Deep tunnelling of CD₃ in dichloro(methyl)germane

The CD₃ group of dichloro(methyl)germane (SMILES [CH3][GeH]([Cl])[Cl]) turns about its C–Ge bond. In cm⁻¹, on 2π-periodic functions,

H = −2.66 d²/dφ² + V, V = 415(1 − cos 3φ)/2 + (1 − cos 6φ)/2.

V was fitted to MP2/def2-TZVP energies along a relaxed scan, and F = 2.66 comes from the reduced moment of inertia; the rounded numbers define H.

The ground state, of energy E₀, has period 2π/3. The lowest level whose state gains a phase exp(2πi/3) over that angle lies higher by δ. Bound δ without subtracting two energies. All claims are about this model, not about experiment.

Bounds on E₀, δ and the integrals M and R are rounded outwards (lower ones down, upper ones up), but the tabulated q± and ψ± to the nearest. Ratios, percentages and bounds on δ come from the printed numbers.

Put θ = 3φ, let ψ be the ground state, and write M = ∫ψ² dθ and R = ∫ψ⁻² dθ over one period. Write the other state as fψ, with f(θ + 2π) = exp(2πi/3)f(θ). Then δ = min 23.94∫ψ²|f′|²/∫ψ²|f|². Over any period f changes by √3|f|, so by Cauchy–Schwarz 3|f|² ≤ R∫ψ²|f′|², and δ ≥ 71.82/(MR). Since 4·1 < 415, V rises all the way from θ = 0 to π, and ψ falls. Now try f = 1 + (exp(2πi/3) − 1)t, with t(θ) = R⁻¹∫₀^θ ψ⁻². It has |f|² = 1 − 3t(1 − t), and ψ²t ≤ θ/R up to π, so ∫ψ²|f|² ≥ M − 3π²/R and δ ≤ 71.82/(MR − 3π²).

A rough E₀ is enough. With c = cos θ, exp(1.96c) has local energy 116.5321 − 160.5776c + 90.9679c² ≥ 45.6, which is Barta's lower bound. The state cos^8(θ/2) has ⟨c⟩ = 8/9 and energy 23.94·8²/60 + 415/18 + 17/(9·10) ≈ 25.54 + 23.06 + 0.19. So 45.6 ≤ E₀ ≤ 48.8.

Start at the barrier top with ψ = 1, ψ′ = 0, and follow ψ″ = qψ, q = (V − E₀)/23.94, into the well. By Sturm's comparison a larger q makes ψ larger. On 4 steps of 45°, use q₊ = (max V − 45.6)/23.94 or q₋ = (min V − 48.8)/23.94, with values of ψ± at each step's end:

θ | V | q₋ | q₊ | ψ₋ | ψ₊
180° to 135° | 415.0 to 354.7 | 12.78 | 15.43 | 8.32 | 11.0
135° to 90° | 354.7 to 208.5 | 6.671 | 12.91 | 74.8 | 192
90° to 45° | 208.5 to 61.3 | 0.5211 | 6.805 | 248 | 1770
45° to 0° | 61.3 to 0.0 | −2.038 | 0.6548 | held | 6040

The first entries are cosh(3.575π/4) and cosh(3.928π/4). ψ₋ is held constant from the step on which it would turn down, since the true ψ keeps rising. Integrating exactly, M ≤ 2∫ψ₊² ≤ 2.60×10⁷ and R ≤ 2∫ψ₋⁻² ≤ 0.561, which already proves δ ≥ 4.92×10⁻⁶ cm⁻¹. The table refines the steps, and its starred rows use 48.491 ≤ E₀ ≤ 48.492, from 11 plane waves and a Schur complement.

steps | M | R | δ | upper/lower | time
4 | [141000, 2.60×10⁷] | [0.509, 0.561] | [4.92×10⁻⁶, 0.00101] | 210 | 1 ms
20 | [1570000, 4830000] | [0.5104, 0.5162] | [2.88×10⁻⁵, 8.97×10⁻⁵] | 3.1 | 2 ms
100 | [2350000, 3300000] | [0.5112, 0.5142] | [4.23×10⁻⁵, 5.98×10⁻⁵] | 1.41 | 8 ms
500 | [2550000, 3050000] | [0.5114, 0.5139] | [4.58×10⁻⁵, 5.51×10⁻⁵] | 1.20 | 40 ms
2500 | [2590000, 3000000] | [0.5115, 0.5139] | [4.65×10⁻⁵, 5.43×10⁻⁵] | 1.17 | 200 ms
2500* | [2628000, 2650000] | [0.513564, 0.513590] | [5.276×10⁻⁵, 5.322×10⁻⁵] | 1.0087 | 200 ms
20000* | [2637800, 2640700] | [0.5135754, 0.5135792] | [5.2956×10⁻⁵, 5.3017×10⁻⁵] | 1.0012 | 1.4 s

At 2500 steps the rough E₀ accounts for 94% of ln(upper/lower). In the end E₀ is known to 0.001 cm⁻¹ and δ to 6.1×10⁻⁸, or 0.12% of itself; subtraction would need both levels to 10 digits (uncertified, it gives 5.2985×10⁻⁵). Half a tunnelling period of the CD₃ group in dichloro(methyl)germane is about 3.1×10⁻⁷ s. Mathieu's deep-well formula 143.64·√(2/π)·s^(3/4)·exp(−4√s), with s = 415/23.94 ≈ 17.3350 and the term 1(1 − cos 6φ)/2 ignored, gives 5.70×10⁻⁵, or 1.08 times the lower bound.

Gaps and ratios use the printed bounds unless stated. Intermediate decimals and uncertified values are each rounded from full precision. The final bounds are the row with 20000 steps, and the worked staircase is the first row.